A conformal image of the disc, of degree 11 and with twofold symmetry

The region is the image of |z| < 1 under f = z + z³/4 + 3z⁵/20 + 3z⁷/28 + z⁹/12 + z¹¹/44. Bound the lowest eigenvalue λ of the continuum −∇² with a hard wall.

Bounds are rounded outwards (lower ones down, upper ones up). Gaps and percentages come from the printed bounds.

Here f′ = 1 + 3z²/4 + 3z⁴/4 + 3z⁶/4 + 3z⁸/4 + z¹⁰/4. As (1 − z²)f′ = 1 − z²/4 − z¹⁰/2 − z¹²/4 has a positive real part, f is close-to-convex and so one-to-one (Kaplan). Pulled back to the disc, with z = r exp(iθ), the problem is −∇²ψ = λ|f′|²ψ. The area is π(1 + 3/16 + 9/80 + 9/112 + 1/16 + 1/176) ≤ 1.44854π, so with j = 2.4048255…, Faber–Krahn gives λ ≥ j²/1.44854 ≥ 3.992. The trial state 1 − r² gives λ ≤ 1/(1/6 + 3/320 + 3/1120 + 1/896 + 1/1760 + 1/27456) ≤ 5.542. The torsion function solves −∇²w₁ = |f′|² term by term:

source | term of w₁ | ∫source×w₁/π
1 | (1 − r²)/4 | 0.145598
9r⁴/16 | (1 − r⁶)/64 | 0.014483
9r⁸/16 | 9(1 − r¹⁰)/1600 | 0.005987
9r¹²/16 | 9(1 − r¹⁴)/3136 | 0.003276
9r¹⁶/16 | (1 − r¹⁸)/576 | 0.002069
r²⁰/16 | (1 − r²²)/7744 | 0.000159
3r²/2 × cos 2θ | (r² − r⁴)/8 × cos 2θ | 0.012371
9r⁶/8 × cos 2θ | 3(r² − r⁸)/160 × cos 2θ | 0.003948
9r¹⁰/8 × cos 2θ | 9(r² − r¹²)/1120 × cos 2θ | 0.002199
9r¹⁴/8 × cos 2θ | (r² − r¹⁶)/224 × cos 2θ | 0.001405
3r¹⁸/8 × cos 2θ | (r² − r²⁰)/1056 × cos 2θ | 0.000326
3r⁴/2 × cos 4θ | 3(r⁴ − r⁶)/40 × cos 4θ | 0.003204
9r⁸/8 × cos 4θ | 3(r⁴ − r¹⁰)/224 × cos 4θ | 0.001334
9r¹²/8 × cos 4θ | (r⁴ − r¹⁴)/160 × cos 4θ | 0.000851
3r¹⁶/8 × cos 4θ | 3(r⁴ − r¹⁸)/2464 × cos 4θ | 0.000197
3r⁶/2 × cos 6θ | 3(r⁶ − r⁸)/56 × cos 6θ | 0.001128
9r¹⁰/8 × cos 6θ | (r⁶ − r¹²)/96 × cos 6θ | 0.000536
3r¹⁴/8 × cos 6θ | 3(r⁶ − r¹⁶)/1760 × cos 6θ | 0.000123
3r⁸/2 × cos 8θ | (r⁸ − r¹⁰)/24 × cos 8θ | 0.000406
3r¹²/8 × cos 8θ | (r⁸ − r¹⁴)/352 × cos 8θ | 0.000070
r¹⁰/2 × cos 10θ | (r¹⁰ − r¹²)/88 × cos 10θ | 0.000022

The last column adds up to m₁ ≤ 0.19970. The disc with the same torsional rigidity πm₁ has a lower level (Kohler-Jobin), so λ ≥ j²/√(8m₁) ≥ 4.5754. Iterate −∇²wₙ₊₁ = |f′|²wₙ exactly, with mₙ = ∫|f′|²wₙ/π and m₀ = area/π. Then wₙ has the energy m₂ₙ₋₁/m₂ₙ, an upper bound, and the variance m₂ₙ₋₂/m₂ₙ − (m₂ₙ₋₁/m₂ₙ)². From below, Payne–Rayner's (∫ψ)² ≥ (4π/λ)∫ψ² gives λ²ⁿ⁺¹ ≥ 4/m₂ₙ, and Temple can use λ₂ ≥ 7.98, twice Faber–Krahn's bound (Krahn–Szegő).

n | m₂ₙ₋₁ | m₂ₙ | variance | Payne–Rayner | Temple | upper | Temple's gap/upper | time so far
1 | 0.1996911 | 0.03677642 | 9.904 | 4.7734 | 1.546 | 5.430 | 72% | 7 ms
2 | 0.007030634 | 0.001356294 | 0.245 | 4.9424 | 5.096 | 5.184 | 1.7% | 40 ms
3 | 0.0002623915 | 5.081368×10⁻⁵ | 0.0267 | 5.0054 | 5.1543 | 5.1638 | 0.18% | 0.1 s

The best mixtures of the first two, three and four iterates put λ in [5.116, 5.170], [5.1594, 5.1609] and [5.160737, 5.160744]. Against the last upper bound, Faber–Krahn is 23% too low, and Kohler-Jobin 11%.